Po¹³⁺ with a weaker or stronger exclusion principle

The polonium ion Po¹³⁺ has 71 electrons and a fixed nucleus, with H = Σᵢ(−½∇ᵢ² − 84/rᵢ) + W (continuum, nonrelativistic, atomic units), where W sums 1/rᵢⱼ over 2485 pairs. Suppose that the electrons were fermions with g spin states: g = 2 is the real case, and g = 71 has the same lowest energy as bosons. Bound the lowest energy E(g) for g = 1, 2, 4, 6, 8 and 71.

Bounds on energies and on their ratios are rounded outwards (lower ones down, upper ones up). Gaps and percentages come from the printed numbers.

Without W, shell n holds gn² particles at −3528/n²:

g | shell populations | Σ 1/(2n²) | E(g) ≥
1 | 1, 4, 9, 16, 25, 16 | 49/18 | −19208
2 | 2, 8, 18, 32, 11 | 211/50 | −29777
4 | 4, 16, 36, 15 | 207/32 | −45644
6 | 6, 24, 41 | 149/18 | −58408
8 | 8, 32, 31 | 175/18 | −68600
71 | 71 | 71/2 | −250488

Smearing the 71 electrons to Gaussians of width s lowers their repulsion, and their difference from a screening charge (charges q shaped like exp(−r²/a²)) has a positive Coulomb energy. Dropping that square gives Onsager's inequality W ≥ Σᵢu(rᵢ) − D, with u(r) = maxₛ[Σq erf(r/√(a² + s²))/r − 1/(√(2π)s)] and D = ΣΣqq′/√(π(a² + a′²)). That leaves independent electrons, whose lowest levels we add up. This holds for every g, with g(2l + 1) places in each level of −½∇² − 84/r + u.

For g = 1, (q, a) = (3.3, 0.037), (12.3, 0.13), (27.4, 0.37), (27.7, 0.92) gives D ≤ 4696.29 and, per electron, the lower bounds 1s −3243.36, 2s −638.15, 2p³ −629.25, 3s −197.67, 3p³ −192.37, 3d⁵ −181.98, 4s −69.79, 4p³ −66.79, 4d⁵ −60.93, 4f⁷ −52.49, 5s −26.21, 5p³ −24.60, 5d⁵ −21.50, 5f⁷ −17.10, 5g⁹ −11.63, 6s −11.15, 6p³ −10.38, 6d⁵ −8.94, 6f⁷ −7.02, so E(1) ≥ −8964.19 − 4696.29 ≥ −13661. Hartree–Fock for 1s 2s 2p³ 3s 3p³ 3d⁵ 4s 4p³ 4d⁵ 4f⁷ 5s 5p³ 5d⁵ 5f⁷ 5g⁹ 6s 6p³ 6d⁵ 6f⁷ gives E(1) ≤ −13495.

For g = 2, (q, a) = (3.6, 0.025), (13.9, 0.089), (31.7, 0.27), (21.5, 0.64) gives D ≤ 7445.79 (the unrounded sum of self-energies near 207, 866, 1485, 288 and cross terms near 611, 475, 136, 1749, 522, 1107) and, per electron, the lower bounds 1s² −3091.29, 2s² −536.87, 2p⁶ −519.62, 3s² −138.50, 3p⁶ −129.89, 3d¹⁰ −113.37, 4s² −39.67, 4p⁶ −35.75, 4d¹⁰ −28.35, 4f¹⁴ −18.19, 5s² −14.33, 5p⁶ −12.83, 5d³ −10.16, so E(2) ≥ −13532.20 − 7445.79 ≥ −20978. Hartree–Fock for [Xe] 4f¹⁴ 5d³ gives E(2) ≤ −20625.

For g = 4, (q, a) = (3, 0.014), (12.5, 0.051), (34.2, 0.16), (21.1, 0.45) gives D ≤ 11703.89 and, per electron, the lower bounds 1s⁴ −2868.92, 2s⁴ −413.84, 2p¹² −383.72, 3s⁴ −83.29, 3p¹² −71.51, 3d²⁰ −49.62, 4s⁴ −22.88, 4p¹¹ −19.21, so E(4) ≥ −20222.19 − 11703.89 ≥ −31927. Hartree–Fock for 1s⁴ 2s⁴ 2p¹² 3s⁴ 3p¹² 3d²⁰ 4s⁴ 4p¹¹ gives E(4) ≤ −31260.

For g = 6, (q, a) = (4.6, 0.014), (18.7, 0.053), (23.5, 0.16), (24.1, 0.28) gives D ≤ 15124.06 and, per electron, the lower bounds 1s⁶ −2705.16, 2s⁶ −341.42, 2p¹⁸ −301.38, 3s⁶ −57.83, 3p¹⁸ −45.50, 3d¹⁷ −24.71, so E(6) ≥ −25290.37 − 15124.06 ≥ −40415. Hartree–Fock for 1s⁶ 2s⁶ 2p¹⁸ 3s⁶ 3p¹⁸ 3d¹⁷ gives E(6) ≤ −39487.

For g = 8, (q, a) = (4.6, 0.012), (5.9, 0.031), (26, 0.068), (34, 0.24) gives D ≤ 17899.38 and, per electron, the lower bounds 1s⁸ −2567.39, 2s⁸ −291.49, 2p²⁴ −243.83, 3s⁸ −50.03, 3p²³ −37.84, so E(8) ≥ −29993.52 − 17899.38 ≥ −47893. Hartree–Fock for 1s⁸ 2s⁸ 2p²⁴ 3s⁸ 3p²³ gives E(8) ≤ −46728.

For g = 71, (q, a) = (2.6, 0.0057), (18.9, 0.012), (35.5, 0.023), (13.9, 0.044) gives D ≤ 92346.16 (the unrounded sum of self-energies near 473, 11876, 21859, 1752 and cross terms near 4174, 4395, 919, 29184, 6500, 11215) and, per electron, the lower bounds 1s⁷¹ −754.51, so E(71) ≥ −53570.21 − 92346.16 ≥ −145917. Hartree–Fock for 1s⁷¹ gives E(71) ≤ −139578. By hand, 71 copies of exp(−ζr) with ζ = 84 − 5 × 70/16 = 62.125 give −71ζ²/2 ≤ −137012.

Each gap, split by evaluating the steps in the determinant, against its exchange and self-interaction energy X (uncertified):

g | gap | gap/upper bound's size | smearing loss | dropped square | the rest | X | gap/X
1 | 166 | 1.2% | 61 | 103 | 2 | 289 | 0.57
2 | 353 | 1.7% | 154 | 197 | 2 | 365 | 0.97
4 | 667 | 2.1% | 296 | 364 | 7 | 462 | 1.4
6 | 928 | 2.4% | 411 | 510 | 7 | 528 | 1.8
8 | 1165 | 2.5% | 510 | 646 | 9 | 578 | 2.0
71 | 6339 | 4.5% | 2435 | 3850 | 54 | 1299 | 4.9

Thomas–Fermi theory would make E proportional to g^(2/3), which ratios of the bounds can test.

g | (g/2)^(2/3) | E(g)/E(2), certified | that scaling is
1 | 0.630 | 0.643 to 0.663 | too small
4 | 1.587 | 1.490 to 1.548 | too large
6 | 2.080 | 1.882 to 1.960 | too large
8 | 2.520 | 2.227 to 2.323 | too large
71 | 10.802 | 6.653 to 7.075 | too large

So the exclusion principle costs Po¹³⁺ between 118600 and 125292 hartree.